Rydberg blockade on a 19-site patch of the square lattice, at detuning Δ = 6

19 atoms sit on a square grid of spacing 1 (dots are empty):
  .  .  .  .  1  .
  .  .  2  3  4  .
  .  5  6  7  8  .
  .  9 10 11 12 13
 14 15 16 17 18  .
  .  .  . 19  .  .
A radius of 1.2 blockades 26 pairs. No such pair may be doubly excited. In units of half the Rabi frequency, H = −Σ σˣᵢ − Δk on the allowed configurations, where k counts excited atoms and Δ = 6. Bound the lowest energy E₀.

Bounds, including those on Hψ/ψ, ⟨k⟩ and the cliques' levels, are rounded outwards (lower ones down, upper ones up) unless marked ≈. Widths come from the printed bounds.

Keeping the blockade only inside the cliques {1,4}, {2,3}, {5,9}, {6}, {7,8}, {10,16}, {11}, {12,13}, {14,15}, {17,19}, {18} enlarges the space, which can only lower the energy. Each clique is then a superatom whose drive grows as √size, with lowest level −(6 + √(36 + 4×2))/2 > −6.317 and −(6 + √(36 + 4×1))/2 > −6.163, so E₀ ≥ −8×6.317 − 3×6.163 = −69.025.

Off-diagonal elements are ≤ 0, so E₀ ≥ min Hψ/ψ for any ψ > 0 (Barta). The N(k) configurations with k excitations leave at most F(k) atoms free to be excited. Take ψ = 3.5ᵏ. Then Hψ/ψ (last column) is lowest for an excited set that leaves the most free:
k | N | such a set | its free atoms | F | −k/3.5 − 6k − 3.5F ≥
0 | 1 | {} | {1…19} | 19 | −66.5
1 | 19 | {1} | {2,3,5…19} | 17 | −65.79
2 | 145 | {1,13} | {2,3,5…11,14…19} | 15 | −65.08
3 | 584 | {13,18,19} | {1…11,14,15,16} | 14 | −67.86
4 | 1376 | {1,13,18,19} | {2,3,5…11,14,15,16} | 12 | −67.15
5 | 1997 | {1,8,13,18,19} | {2,3,5,6,9,10,11,14,15,16} | 10 | −66.43
6 | 1840 | {1,3,8,13,18,19} | {5,6,9,10,11,14,15,16} | 8 | −65.72
7 | 1093 | {1,3,8,11,13,18,19} | {5,6,9,14,15,16} | 6 | −65
8 | 416 | {1,8,11,13,14,16,18,19} | {2,3,5,6,9} | 5 | −67.79
9 | 99 | {1,3,8,11,13,14,16,18,19} | {5,6,9} | 3 | −67.08
10 | 14 | {1,3,6,8,9,11,13,14,16,18} | {19} | 1 | −66.36
11 | 1 | {1,3,6,8,9,11,13,14,16,18,19} | {} | 0 | −69.15
So this ψ gives E₀ ≥ −69.15. From above, ψ = 8.1ᵏ weights the rows by N×65.61ᵏ, mostly k = 9 (1.9%), k = 10 (17.2%) and k = 11 (80.8%). The unrounded weights give ⟨k⟩ ≥ 10.7867, so E₀ ≤ −(6 + 2/8.1)⟨k⟩ ≤ −67.38.

Now let ψ be any function of k. Barta gives E₀ ≥ −68.03 if every ratio r(k) = ψ(k+1)/ψ(k) has F(k)r(k) ≤ 68.03 − 6k − k/r(k−1). Rounding each down:
  r(0) = 68.03/19 → 3.58
  r(1) = (68.03 − 6 − 1/3.58)/17 → 3.632
  r(2) = (68.03 − 12 − 2/3.632)/15 → 3.698
  r(3) = (68.03 − 18 − 3/3.698)/14 → 3.515
  r(4) = (68.03 − 24 − 4/3.515)/12 → 3.574
  r(5) = (68.03 − 30 − 5/3.574)/10 → 3.663
  r(6) = (68.03 − 36 − 6/3.663)/8 → 3.798
  r(7) = (68.03 − 42 − 7/3.798)/6 → 4.031
  r(8) = (68.03 − 48 − 8/4.031)/5 → 3.609
  r(9) = (68.03 − 54 − 9/3.609)/3 → 3.845
  r(10) = (68.03 − 60 − 10/3.845)/1 → 5.429
and finally 68.03 − 66 − 11/5.429 ≈ 0.0038 ≥ 0. This is a tridiagonal eigenproblem with squared off-diagonals (k+1)F(k) = 19, 34, 45, 56, 60, 60, 56, 48, 45, 30, 11. Rayleigh's upper bound replaces F(k) by its mean (k+1)N(k+1)/N(k), giving 19, 2²×145/19 ≈ 30.5, 3²×584/145 ≈ 36.2, 4²×1376/584 ≈ 37.7, 5²×1997/1376 ≈ 36.3, 6²×1840/1997 ≈ 33.2, 7²×1093/1840 ≈ 29.1, 8²×416/1093 ≈ 24.4, 9²×99/416 ≈ 19.3, 10²×14/99 ≈ 14.1, 11²×1/14 ≈ 8.64.

Or each excited atom brings its own factor:
atoms | neighbours | factor | true occupation ≈
1, 14 | 1: {4} | 5.84 | 0.97
13, 19 | 13: {12} | 5.96 | 0.97
2, 5 | 2: {3,6} | 0.45 | <0.0001
18 | 18: {12,17} | 5.96 | 0.97
3, 9 | 3: {2,4,7} | 5.84 | 0.97
4, 15 | 4: {1,3,8} | 0.45 | <0.0001
8, 16 | 8: {4,7,12} | 5.84 | 0.97
6 | 6: {2,5,7,10} | 5.83 | 0.97
7, 10 | 7: {3,6,8,11} | 0.45 | <0.0001
11 | 11: {7,10,12,17} | 5.83 | 0.97
12, 17 | 12: {8,11,13,18} | 0.31 | <0.0001
Of the 7585 configurations, none is worse than the first of these three:
  {13,18,19} excited, {1…11,14,15,16} free: −18 − 3/5.96 − 6×5.84 − 6×0.45 − 2×5.83 ≥ −67.904
  none excited, all free: −6×5.84 − 6×0.45 − 2×5.83 − 2×0.31 − 3×5.96 ≥ −67.900
  {1,3,6,8,9,11,13,14,16,18,19} excited, none free: −66 − 6/5.84 − 2/5.83 − 3/5.96 ≥ −67.874
So E₀ ≥ −67.904, against −69.15 with one factor.

Barta's and Rayleigh's bounds, each optimized separately, with parameters counted after symmetry and widths relative to the 1.785268 that driving provably gains below −66:
  ψ(k), from the two tridiagonal eigenvalues (11 parameters): [−68.0273, −67.3852], 36%
  a factor per excited atom (11 parameters, 0.1 s): [−67.8743, −67.7852], 5.0%
  × a function of k (21 parameters, 0.2 s): [−67.7957, −67.7852], 0.59%
  × a factor per free atom (30 parameters, 1 s): [−67.785315, −67.785268], 0.0026%
  × pair factors at distance 2 in the blockade graph (51 parameters, 3 s): [−67.785292, −67.785268], 0.0013%
  eigenvector (all 7585 configurations): [−67.785269, −67.785268]

With 51 parameters, the ψ found by minimizing ⟨H⟩ has min Hψ/ψ ≈ −176.39, while Barta's best ψ has ⟨H⟩ ≈ −67.785267.

Eigenvectors also give E₀ ≥ −65.1087 at Δ = 5.75 and −70.4673 at 6.25. By concavity in Δ, the ground state's ⟨k⟩ lies between 4(67.785268 − 65.1087) = 10.706272 and 4(70.4673 − 67.785268) = 10.728128. So a measurement finds the one maximum independent set with probability ≥ ⟨k⟩ − 10 ≥ 0.706272 (numerically 0.75).